Building a superpotential for a Navarro–Frenk–White halo, one function at a time

In the continuum in three dimensions, H = −½∇² + V(r) (ħ = 1, unit mass), with V(r) = −2 ln(1 + r)/r. Bound the lowest level E with ℓ = 2 and with ℓ = 4 by factorizing H. Errors are relative to the binding energy.

Bounds are rounded outwards (lower ones down, upper ones up). Errors come from the printed numbers, unless stated otherwise.

For ℓ = 2 and any φ(r), let A = d/dr − 3/r + φ. On reduced radial functions H = ½A†A + L, where L = V + ½(φ′ + 6φ/r − φ²), so E ≥ inf L (Barta), as A†A ≥ 0. If the solution of Au = 0 has a finite norm and energy, it gives the upper bound ⟨L⟩. Maximizing inf L is a convex problem. Of 27 candidate terms, each step adds the one that does best and can be rounded and proved in interval arithmetic, with near ties going to the shorter formula. A few of the others, picked by rank, are compared with it, using unrounded and uncertified optima. The tables give each step's bounds, L at a few radii, and the time to round and prove the lower bound. Errors are measured from the middle of the node count's interval.

1. Alone, r/√(1 + r²) leaves an error of 3.5%. Using a constant instead would make it 1.1 times as large, and using 1/(20 + r) instead would make it 1.9 times as large. With φ = 0.63r/√(1 + r²), L = −2 ln(1 + r)/r + 2.205/√(1 + r²) − 0.19845r²/(1 + r²) − 0.315r²/(1 + r²)^(3/2) ≥ −0.535, tightest at r ≈ 4.9. Here u = r³ exp(−0.63√(1 + r²)).
2. Adding r/√(100 + r²) removes 86% of the error. That gain would be 98% as large with r e^(−0.05r), under 1% with 1/√r and under 1% with a constant. With φ = 0.41r/√(1 + r²) + 0.455r/√(100 + r²), L = −2 ln(1 + r)/r + 1.435/√(1 + r²) + 1.5925/√(100 + r²) − 0.08405r²/(1 + r²) − 0.18655r²/√(100 + 101r² + r⁴) − 0.1035125r²/(100 + r²) − 0.205r²/(1 + r²)^(3/2) − 0.2275r²/(100 + r²)^(3/2) ≥ −0.5194, tightest at r ≈ 4.3 and 12. Here u = r³ exp(−0.455√(100 + r²) − 0.41√(1 + r²)).
3. Adding r/(100 + r²) removes 52% of the error. That gain would be 97% as large with r/√(400 + r²), under 1% with 1/√r and under 1% with a constant. With φ = 0.367r/√(1 + r²) + 0.34r/√(100 + r²) + 2.28r/(100 + r²), φ′ = 0.367/(1 + r²)^(3/2) + 34/(100 + r²)^(3/2) − 2.28(10 + r)(r − 10)/(100 + r²)² and L ≥ −0.5181, tightest at r ≈ 4.0 and 7.8.

A validated node count gives −0.5168831 < E < −0.5168830.
step | lower | error | upper | error | L(2) | L(3.7) | L(5.4) | L(7.5) | L(10) | time
1 | −0.535 | 3.5% | −0.5148 | 0.40% | −0.384 | −0.523 | −0.533 | −0.515 | −0.488 | 20 ms
2 | −0.5194 | 0.49% | −0.516801 | 0.016% | −0.4788 | −0.5185 | −0.5185 | −0.5176 | −0.5187 | 50 ms
3 | −0.5181 | 0.24% | −0.516854 | 0.0056% | −0.4941 | −0.5179 | −0.5176 | −0.5179 | −0.5164 | 80 ms

Refitting without one term multiplies the final unrounded error by 380 (r/√(1 + r²)), 3.5 (r/√(100 + r²)) and 2.2 (r/(100 + r²)). At step 2 the dual optimum (uncertified), the lowest-energy distribution that these terms can't rule out, puts probabilities 0.827 and 0.173 at r ≈ 4.37 and 12.2. Its ⟨r⟩ ≈ 5.72 and ⟨V⟩ ≈ −0.709 compare with the true 5.57 and −0.704.

For ℓ = 4, L = V + ½(φ′ + 10φ/r − φ²).

1. Alone, r/√(4 + r²) leaves an error of 2.3%. Using a constant instead would make it about the same, and using 1/(20 + r) instead would make it 2.3 times as large. With φ = 0.6r/√(4 + r²), L = −2 ln(1 + r)/r + 3.3/√(4 + r²) − 0.18r²/(4 + r²) − 0.3r²/(4 + r²)^(3/2) ≥ −0.3574, tightest at r ≈ 10. Here u = r⁵ exp(−0.6√(4 + r²)).
2. Adding r e^(−0.01r²) removes 53% of the error. That gain would be 75% as large with r/(25 + r²). With φ = 0.66r/√(4 + r²) − 0.02r e^(−0.01r²), L = −2 ln(1 + r)/r − 0.11e^(−0.01r²) + 0.0002r²e^(−0.01r²) − 0.0002r²e^(−0.02r²) + 3.63/√(4 + r²) + 0.0132r²e^(−0.01r²)/√(4 + r²) − 0.2178r²/(4 + r²) − 0.33r²/(4 + r²)^(3/2) ≥ −0.3531, tightest at r ≈ 8.7. Here u = r⁵ exp(−0.66√(4 + r²) − e^(−0.01r²)).
3. Adding r/(25 + r²) removes 40% of the error. That gain would be 66% as large with r e^(−0.04r²). With φ = 0.708r/√(4 + r²) − 0.01r e^(−0.01r²) − 1.1r/(25 + r²), φ′ = 2.832/(4 + r²)^(3/2) + 0.0002(r² − 50)e^(−0.01r²) + 1.1(5 + r)(r − 5)/(25 + r²)² and L ≥ −0.3516, tightest at r ≈ 8.8 and 17.

A validated node count gives −0.349363 < E < −0.349362.
step | lower | error | upper | error | L(4) | L(7.1) | L(9.6) | L(13) | L(20) | time
1 | −0.3574 | 2.3% | −0.3480 | 0.39% | −0.2645 | −0.3463 | −0.3572 | −0.3532 | −0.3333 | 30 ms
2 | −0.3531 | 1.1% | −0.34884 | 0.15% | −0.2794 | −0.3499 | −0.3527 | −0.3512 | −0.3515 | 50 ms
3 | −0.3516 | 0.64% | −0.34915 | 0.061% | −0.3009 | −0.3496 | −0.3513 | −0.3508 | −0.3509 | 90 ms

At step 2 the dual optimum (uncertified), the lowest-energy distribution that these terms can't rule out, puts probabilities 0.91 and 0.09 at r ≈ 8.5 and 18. Its ⟨r⟩ ≈ 9.36 and ⟨V⟩ ≈ −0.511 compare with the true 9.80 and −0.502.

These factorizations alone put the excitation energy between 0.1652 and 0.1690.